Sharing the field among bonds: the XYZ model in a field on a graph of six sites and seven bonds

Each site has a spin ½ with Pauli matrices X, Y, Z, and a string is a product of these. Enclose the lowest eigenvalue E₀ of
  (a) H = −4X₁X₂ + Y₁Y₂ + 2Z₁Z₂ − 4X₁X₃ + Y₁Y₃ − 4X₂X₃ − Y₂Y₃ − 4X₃X₄ + Y₃Y₄ − 4X₃X₅ + Y₃Y₅ − 4X₃X₆ + Y₃Y₆ − 5X₅X₆ + Y₅Y₆ + 2Z₅Z₆ − 2Z₁ − 6Z₂ − 2Z₃ − 6Z₄ − 6Z₅ − 6Z₆
  (b) H = −3X₁X₂ + Y₁Y₂ + 2Z₁Z₂ − 3X₁X₃ − Y₁Y₃ − 3X₂X₃ − Y₂Y₃ − 3X₃X₄ − 2Y₃Y₄ − 3X₃X₅ − Y₃Y₅ − 3X₃X₆ − Y₃Y₆ − 3X₅X₆ + Y₅Y₆ + 2Z₅Z₆ − 3Z₁ − 3Z₂ − 3Z₃ − 8Z₄ − 3Z₅ − 3Z₆

Bounds are rounded outwards (lower ones down, upper ones up). Percentages come from the rounded numbers as printed.

(a) Giving each term its own lowest eigenvalue, E₀ ≥ −68. On one bond, ZZ = q = ±1 is conserved, so YY = −qXX and the second Z is q times the first. That leaves two anticommuting strings, so xXX + yYY + zZZ with fields −b and −b′ has the lowest level qz − √((x − qy)² + (b + qb′)²), listed below for q = 1 and then −1. Each site's field may be divided among its bonds so as to raise the total. Split H into the left sides of
  −4X₁X₂ + Y₁Y₂ + 2Z₁Z₂ − 2Z₁ − (7/2)Z₂ ≥ min(2 − √(5² + (11/2)²), −2 − √(3² + (3/2)²)) = 2 − √221/2
  −4X₁X₃ + Y₁Y₃ − (5/2)Z₃ ≥ min(−√(5² + (5/2)²), −√(3² + (5/2)²)) = −5√5/2
  −4X₂X₃ − Y₂Y₃ − (5/2)Z₂ − (3/2)Z₃ ≥ min(−√(3² + 4²), −√(5² + 1²)) = −√26
  −4X₃X₄ + Y₃Y₄ + (1/2)Z₃ − 6Z₄ ≥ min(−√(5² + (11/2)²), −√(3² + (13/2)²)) = −√221/2
  −4X₃X₅ + Y₃Y₅ + Z₃ − 3Z₅ ≥ min(−√(5² + 2²), −√(3² + 4²)) = −√29
  −4X₃X₆ + Y₃Y₆ + (1/2)Z₃ − (7/2)Z₆ ≥ min(−√(5² + 3²), −√(3² + 4²)) = −√34
  −5X₅X₆ + Y₅Y₆ + 2Z₅Z₆ − 3Z₅ − (5/2)Z₆ ≥ min(2 − √(6² + (11/2)²), −2 − √(4² + (1/2)²)) = 2 − √265/2
So E₀ ≥ −40.9108.

For an upper bound, take these blocks side by side (unnormalized, with Z = 1 on ↑):
  5|↑↑⟩ + 4|↑↓⟩ + 4|↓↑⟩ + 4|↓↓⟩ on sites 1 and 3, with ⟨X₁⟩ = ⟨X₃⟩ = ⟨X₁X₃⟩ = 72/73, ⟨Y₁⟩ = ⟨Y₃⟩ = 0, ⟨Z₁⟩ = ⟨Z₃⟩ = 9/73, ⟨Y₁Y₃⟩ = −8/73
  2|↑⟩ + |↓⟩ on site 2, with ⟨X₂⟩ = 4/5, ⟨Y₂⟩ = 0, ⟨Z₂⟩ = 3/5
  3|↑⟩ + |↓⟩ on site 4, with ⟨X₄⟩ = 3/5, ⟨Y₄⟩ = 0, ⟨Z₄⟩ = 4/5
  6|↑↑⟩ + 3|↑↓⟩ + 3|↓↑⟩ + 2|↓↓⟩ on sites 5 and 6, with ⟨X₅⟩ = ⟨X₆⟩ = 24/29, ⟨Y₅⟩ = ⟨Y₆⟩ = 0, ⟨Z₅⟩ = ⟨Z₆⟩ = 16/29, ⟨X₅X₆⟩ = 21/29, ⟨Y₅Y₆⟩ = −3/29, ⟨Z₅Z₆⟩ = 11/29
A term's mean is the product of its parts' means in the blocks. This gives ⟨H⟩ = −4·(72/73)·(4/5) + 2·(9/73)·(3/5) − 4·(72/73) − 8/73 − 4·(4/5)·(72/73) − 4·(72/73)·(3/5) − 4·(72/73)·(24/29) − 4·(72/73)·(24/29) − 5·(21/29) − 3/29 + 2·(11/29) − 2·(9/73) − 6·(3/5) − 2·(9/73) − 6·(4/5) − 6·(16/29) − 6·(16/29) ≤ −37.5956.

Hence −40.9108 ≤ E₀ ≤ −37.5956, a gap of 8.8% of the trial energy's depth below the spectrum's mean (at 0). Numerically (uncertified) E₀ ≈ −38.0112, so the lower bound has 87% of the slack.

(b) Term by term, E₀ ≥ −56. Split H into the left sides of
  −3X₁X₂ + Y₁Y₂ + 2Z₁Z₂ − 2Z₁ − 2Z₂ ≥ min(2 − √(4² + 4²), −2 − √(2² + 0²)) = −4
  −3X₁X₃ − Y₁Y₃ − Z₁ − Z₃ ≥ min(−√(2² + 2²), −√(4² + 0²)) = −4
  −3X₂X₃ − Y₂Y₃ − Z₂ − (1/2)Z₃ ≥ min(−√(2² + (3/2)²), −√(4² + (1/2)²)) = −√65/2
  −3X₃X₄ − 2Y₃Y₄ − (1/2)Z₃ − 8Z₄ ≥ min(−√(1² + (17/2)²), −√(5² + (15/2)²)) = −5√13/2
  −3X₃X₅ − Y₃Y₅ − (1/2)Z₃ − Z₅ ≥ −√65/2
  −3X₃X₆ − Y₃Y₆ − (1/2)Z₃ − Z₆ ≥ −√65/2
  −3X₅X₆ + Y₅Y₆ + 2Z₅Z₆ − 2Z₅ − 2Z₆ ≥ −4
So E₀ ≥ −12 − 5√13/2 − 3√65/2 ≥ −33.1073.

For an upper bound, take these blocks side by side:
  3|↑⟩ + 2|↓⟩ on site 1, with ⟨X₁⟩ = 12/13, ⟨Y₁⟩ = 0, ⟨Z₁⟩ = 5/13
  3|↑⟩ + 2|↓⟩ on site 2, with ⟨X₂⟩ = 12/13, ⟨Y₂⟩ = 0, ⟨Z₂⟩ = 5/13
  4|↑⟩ + 3|↓⟩ on site 3, with ⟨X₃⟩ = 24/25, ⟨Y₃⟩ = 0, ⟨Z₃⟩ = 7/25
  5|↑⟩ + |↓⟩ on site 4, with ⟨X₄⟩ = 5/13, ⟨Y₄⟩ = 0, ⟨Z₄⟩ = 12/13
  3|↑⟩ + 2|↓⟩ on site 5, with ⟨X₅⟩ = 12/13, ⟨Y₅⟩ = 0, ⟨Z₅⟩ = 5/13
  3|↑⟩ + 2|↓⟩ on site 6, with ⟨X₆⟩ = 12/13, ⟨Y₆⟩ = 0, ⟨Z₆⟩ = 5/13
This gives ⟨H⟩ = −3·(12/13)·(12/13) + 2·(5/13)·(5/13) − 3·(12/13)·(24/25) − 3·(12/13)·(24/25) − 3·(24/25)·(5/13) − 3·(24/25)·(12/13) − 3·(24/25)·(12/13) − 3·(12/13)·(12/13) + 2·(5/13)·(5/13) − 3·(5/13) − 3·(5/13) − 3·(7/25) − 8·(12/13) − 3·(5/13) − 3·(5/13) ≤ −29.1022.

Hence −33.1073 ≤ E₀ ≤ −29.1022, a gap of 14% of the trial energy's depth below the spectrum's mean (at 0). Numerically E₀ ≈ −29.3999, so the lower bound has 93% of the slack.